Local energies for Rydberg atoms with blockade on a graph of seven sites and twelve bonds

The bonds ⟨ij⟩ are 1–2, 1–3, 2–3, 2–4, 2–5, 3–5, 3–6, 3–7, 4–5, 5–6, 5–7, 6–7. Each atom is 0 or 1 (excited, at energy δ), and bonded atoms are never both excited. Each allowed flip has amplitude −g. Enclose the lowest eigenvalue E₀ for
  (a) g = 1; δ = 0
  (b) g = 2 on site 2 and 1 elsewhere; δ = −3 on sites 3, 5, 1 on sites 6, 7 and −4 elsewhere
  (c) g = 2; δ = −3

Bounds are rounded outwards (lower ones down, upper ones up). Percentages come from the rounded numbers as printed.

(a) No off-diagonal element is positive, so by Perron–Frobenius some ground state is nonnegative and has every symmetry. Up to the site permutations (6 7) and (1 4)(3 5), the amplitudes (with their weights) are ψ₁ on 0000000 (1), ψ₂ on 1000000 (2), ψ₃ on 0100000 (1), ψ₄ on 0010000 (2), ψ₅ on 0000010 (2), ψ₆ on 1001000 (1), ψ₇ on 1000100 (2), ψ₈ on 1000010 (4), ψ₉ on 0100010 (2), ψ₁₀ on 1001010 (2). The weight w counts the configurations that share an amplitude. H is symmetric for the squared norm Σ wψ², and ⟨H⟩ = Σ wψ(Hψ)/Σ wψ². On the amplitudes, H acts as
  (Hψ)₁ = −2ψ₂ − ψ₃ − 2ψ₄ − 2ψ₅
  (Hψ)₂ = −ψ₁ − ψ₆ − ψ₇ − 2ψ₈
  (Hψ)₃ = −ψ₁ − 2ψ₉
  (Hψ)₄ = −ψ₁ − ψ₇
  (Hψ)₅ = −ψ₁ − 2ψ₈ − ψ₉
  (Hψ)₆ = −2ψ₂ − 2ψ₁₀
  (Hψ)₇ = −ψ₂ − ψ₄
  (Hψ)₈ = −ψ₂ − ψ₅ − ψ₁₀
  (Hψ)₉ = −ψ₃ − ψ₅
  (Hψ)₁₀ = −ψ₆ − 2ψ₈
The row sums are −7, −5, −3, −2, −4, −4, −2, −3, −2, −3, so E₀ ≥ −7 (Gershgorin).

For any positive ψ, the lowest level is a weighted average of the entry-by-entry ratios Hψ/ψ, as the overlap of ψ with that nonnegative ground state shows. So the least ratio is a lower bound (Barta), while ⟨H⟩ is an upper bound. ψ = (6, 5, 3, 2, 4, 4, 2, 3, 2, 3) gives Hψ = (−25, −18, −10, −8, −14, −16, −7, −12, −7, −10), with ratios of about −4.17, −3.6, −3.33, −4, −3.5, −4, −3.5, −4, −3.5, −3.33. The least gives E₀ ≥ −25/6 ≥ −4.1667, and ⟨H⟩ = (−150 − 180 − 30 − 32 − 112 − 64 − 28 − 144 − 28 − 60)/(36 + 50 + 9 + 8 + 32 + 16 + 8 + 36 + 8 + 18) = −828/221 ≤ −3.7466.

ψ = (17, 13, 7, 6, 10, 11, 5, 8, 5, 7) gives Hψ = (−65, −49, −27, −22, −38, −40, −19, −30, −17, −27), with ratios of about −3.82, −3.77, −3.86, −3.67, −3.8, −3.64, −3.8, −3.75, −3.4, −3.86. The least gives E₀ ≥ −27/7 ≥ −3.8572, and ⟨H⟩ = (−1105 − 1274 − 189 − 264 − 760 − 440 − 190 − 960 − 170 − 378)/(289 + 338 + 49 + 72 + 200 + 121 + 50 + 256 + 50 + 98) = −5730/1523 ≤ −3.7623.

Hence −3.8572 ≤ E₀ ≤ −3.7623, a gap of 2.5% of the trial energy's depth below the best unsymmetrized configuration (at 0). Numerically (uncertified) E₀ ≈ −3.7641, so the lower bound has 98% of the slack.

(b) Now
  (Hψ)₁ = −2ψ₂ − 2ψ₃ − 2ψ₄ − 2ψ₅
  (Hψ)₂ = −ψ₁ − 4ψ₂ − ψ₆ − ψ₇ − 2ψ₈
  (Hψ)₃ = −2ψ₁ − 4ψ₃ − 2ψ₉
  (Hψ)₄ = −ψ₁ − 3ψ₄ − ψ₇
  (Hψ)₅ = −ψ₁ + ψ₅ − 2ψ₈ − 2ψ₉
  (Hψ)₆ = −2ψ₂ − 8ψ₆ − 2ψ₁₀
  (Hψ)₇ = −ψ₂ − ψ₄ − 7ψ₇
  (Hψ)₈ = −ψ₂ − ψ₅ − 3ψ₈ − ψ₁₀
  (Hψ)₉ = −ψ₃ − 2ψ₅ − 3ψ₉
  (Hψ)₁₀ = −ψ₆ − 2ψ₈ − 7ψ₁₀
The row sums are −8, −9, −8, −5, −4, −12, −9, −6, −6, −10, so E₀ ≥ −12.

ψ = (1, 2, 1, 1, 1, 4, 1, 1, 1, 2) gives Hψ = (−10, −16, −8, −5, −4, −40, −10, −8, −6, −20), with ratios −10, −8, −8, −5, −4, −10, −10, −8, −6, −10. The least gives E₀ ≥ −10, and ⟨H⟩ = (−10 − 64 − 8 − 10 − 8 − 160 − 20 − 32 − 12 − 80)/(1 + 8 + 1 + 2 + 2 + 16 + 2 + 4 + 2 + 8) = −202/23 ≤ −8.7826.

ψ = (2, 4, 2, 1, 1, 14, 2, 2, 1, 7) gives Hψ = (−16, −38, −14, −7, −7, −134, −19, −18, −7, −67), with ratios of about −8, −9.5, −7, −7, −7, −9.57, −9.5, −9, −7, −9.57. The least gives E₀ ≥ −67/7 ≥ −9.5715, and ⟨H⟩ = (−32 − 304 − 28 − 14 − 14 − 1876 − 76 − 144 − 14 − 938)/(4 + 32 + 4 + 2 + 2 + 196 + 8 + 16 + 2 + 98) = −860/91 ≤ −9.4505.

Hence −9.5715 ≤ E₀ ≤ −9.4505, a gap of 8.3% of the trial energy's depth below the best unsymmetrized configuration (at −8). Numerically E₀ ≈ −9.5096, so the lower bound has 51% of the slack.

(c) Now
  (Hψ)₁ = −4ψ₂ − 2ψ₃ − 4ψ₄ − 4ψ₅
  (Hψ)₂ = −2ψ₁ − 3ψ₂ − 2ψ₆ − 2ψ₇ − 4ψ₈
  (Hψ)₃ = −2ψ₁ − 3ψ₃ − 4ψ₉
  (Hψ)₄ = −2ψ₁ − 3ψ₄ − 2ψ₇
  (Hψ)₅ = −2ψ₁ − 3ψ₅ − 4ψ₈ − 2ψ₉
  (Hψ)₆ = −4ψ₂ − 6ψ₆ − 4ψ₁₀
  (Hψ)₇ = −2ψ₂ − 2ψ₄ − 6ψ₇
  (Hψ)₈ = −2ψ₂ − 2ψ₅ − 6ψ₈ − 2ψ₁₀
  (Hψ)₉ = −2ψ₃ − 2ψ₅ − 6ψ₉
  (Hψ)₁₀ = −2ψ₆ − 4ψ₈ − 9ψ₁₀
The row sums are −14, −13, −9, −7, −11, −14, −10, −12, −10, −15, so E₀ ≥ −15.

ψ = (2, 3, 1, 1, 2, 5, 2, 3, 1, 6) gives Hψ = (−26, −39, −11, −11, −24, −66, −20, −40, −12, −76), with ratios of about −13, −13, −11, −11, −12, −13.2, −10, −13.33, −12, −12.67. The least gives E₀ ≥ −40/3 ≥ −13.3334, and ⟨H⟩ = (−52 − 234 − 11 − 22 − 96 − 330 − 80 − 480 − 24 − 912)/(4 + 18 + 1 + 2 + 8 + 25 + 8 + 36 + 2 + 72) = −2241/176 ≤ −12.7329.

ψ = (4, 6, 2, 2, 4, 10, 3, 6, 2, 11) gives Hψ = (−52, −76, −22, −20, −48, −128, −34, −78, −24, −143), with ratios of about −13, −12.67, −11, −10, −12, −12.8, −11.33, −13, −12, −13. The least gives E₀ ≥ −13, and ⟨H⟩ = (−208 − 912 − 44 − 80 − 384 − 1280 − 204 − 1872 − 96 − 3146)/(16 + 72 + 4 + 8 + 32 + 100 + 18 + 144 + 8 + 242) = −4113/322 ≤ −12.7732.

Hence −13 ≤ E₀ ≤ −12.7732, a gap of 6.0% of the trial energy's depth below the best unsymmetrized configuration (at −9). Numerically E₀ ≈ −12.8218, so the lower bound has 79% of the slack.